Barta bounds for the 2pσ level of FHe¹⁰⁺ at R = 0.8

An electron in ℝ³ has H = −½Δ − 9/r_A − 2/r_B in atomic units, with A and B fixed 0.8 apart. With ξ = (r_A+r_B)/0.8 and η = (r_B−r_A)/0.8, 2pσ is f(ξ)g(η), where f has no node and g has one node. We enclose its energy E without any integral.

Bounds are rounded outwards (lower ones down, upper ones up). Gaps come from the printed bounds.

For E = −(25/8)p², 2r_Ar_B(H−E) acts on fg as the sum of
X = −(ξ²−1)∂² − 2ξ∂ + p²(ξ²−1) − 8.8ξ and Y = −(1−η²)∂² + 2η∂ + p²(1−η²) − 5.6η.
X's lowest eigenvalue α and Y's second β grow with p and cancel at 2pσ, so α + β ≥ 0 at some p proves E ≥ −(25/8)p². Barta's inequality, applied between the nodes, keeps them within the ranges of Xf/f and Yg/g for trial functions with the right numbers of nodes. These ratios have poles unless Xf and Yg vanish at the nodes.

From below, take p = 2.135, t = (ξ−1)/(ξ+1) in [0,1), and f = (ξ+1)^(1.061) e^(−2.135ξ)h(t). Then Xf/f has the term (4.27×2.061 − 8.8)ξ ≥ 0.00047, and the rest is −5.5915 − 1.1257t − [t(1−t)²h″ + (1 − 8.418t − 1.122t²)h′]/h. Put h = exp(∫v dt) with v = 0.131. That makes the rest
−5.7225 − 0.0401t + 0.1813t² − 0.0172t³,
whose turning and end values are −5.7225 at t = 0, −5.7247 at 0.11 and −5.5985 at 1. Adding the ξ term's 0.00047, α ≥ −5.725.
Put g = (η−0.747)exp(∫v dη) with v = ℓ + (η−0.747)(0.397 − 0.282η), where ℓ ≈ 1.6901 has the least degree that makes Yg vanish at 0.747. Then Yg/g = 4.5582 − 5.6η − 4.5582η² − (1−η²)(2.5496 + 1.1296η − 0.4167η² − 0.3427η³ + 0.0795η⁴) + 2η(1.3935 + 0.6077η − 0.282η²) − (−3.7310 − 3.9442η − 0.794η² + 0.564η³), the last bracket coming from differentiating the factor (η−0.747). That is
5.7397 + 0.0016η + 0.4173η² + 0.3443η³ − 0.4962η⁴ − 0.3427η⁵ + 0.0795η⁶,
whose turning and end values are 5.7371 at η = −1, 5.7371 at −0.997, 5.7818 at −0.54, 5.7396 at −0.002, 5.8972 at 0.73 and 5.7435 at 1. So β ≥ 5.737, α + β ≥ 0.012, and E ≥ −(25/8)(2.135)² ≥ −14.25. Here and below, coefficients are shown rounded, but each step and value uses the exact ones.

From above, take p = 2.115, and f = (ξ+1)^(1.08) e^(−2.115ξ)h(t). Then Xf/f has the term (4.23×2.08 − 8.8)ξ ≤ −0.0016, and the rest is −5.6484 − 1.1664t − [t(1−t)²h″ + (1 − 8.3t − 1.16t²)h′]/h. Put h = exp(∫v dt) with v = 0.123. That makes the rest
−5.7714 − 0.1606t + 0.1729t² − 0.0151t³,
whose turning and end values are −5.7714 at t = 0, −5.8104 at 0.50 and −5.7742 at 1. Adding the ξ term's −0.0016, α ≤ −5.773.
Put g = (η−0.744)exp(∫v dη) with v = ℓ + (η−0.744)(0.385 − 0.249η), where ℓ ≈ 1.6664 has the least degree that makes Yg vanish at 0.744. Then Yg/g = 4.4732 − 5.6η − 4.4732η² − (1−η²)(2.4746 + 1.0759η − 0.3620η² − 0.2840η³ + 0.0620η⁴) + 2η(1.3800 + 0.5703η − 0.249η²) − (−3.7096 − 3.8309η − 0.77η² + 0.498η³)
= 5.7082 − 0.0851η + 0.2740η² + 0.3639η³ − 0.4240η⁴ − 0.2840η⁵ + 0.0620η⁶,
whose turning and end values are 5.6253 at η = −1, 5.7575 at −0.47, 5.7025 at 0.13, 5.7657 at 0.69 and 5.6150 at 1. So β ≤ 5.766, α + β ≤ −0.007, and E ≤ −(25/8)(2.115)² ≤ −13.97.

At p = 2.135, α's floor −5.725 becomes −6.72 without the coefficient 0.131. At p = 2.135, β's floor 5.737 becomes 3.78 with the node 0.747 at 0.697, 4.78 with the node 0.747 at 0.797, 4.34 without the coefficient 0.397 and 4.75 without the coefficient −0.282. Without (ξ+1)^(1.061), Xf/f would fall like −4.53ξ and give no bound.

Tuning p, the nodes and the polynomials in the two exponents, of the listed degrees in t and η, gives these bounds on E. It starts from a fit to the finite-difference results below. The slack is how far the floors lie under α and β at the true p.
degrees | lower | upper | gap/(−E) | slack under α, β | time
0, 1 | −25.3 | −12.6 | 90% | 1, 2 | 30 ms
0, 2 | −17.0 | −13.4 | 25% | 1, 0.4 | 70 ms
1, 3 | −14.22 | −14.00 | 1.6% | 0.002, 0.03 | 60 ms
1, 4 | −14.157 | −14.084 | 0.52% | 0.002, 0.007 | 60 ms
2, 5 | −14.148 | −14.125 | 0.16% | 0.0002, 0.005 | 70 ms
3, 7 | −14.13746 | −14.13682 | 0.0045% | <10⁻⁶, 0.0002 | 90 ms
4, 9 | −14.137134 | −14.137076 | 0.00041% | <10⁻⁶, 2×10⁻⁵ | 0.1 s

Finite differences, uncertified, give E ≈ −14.1371 and α = −β ≈ −5.749, with g vanishing at η ≈ 0.746.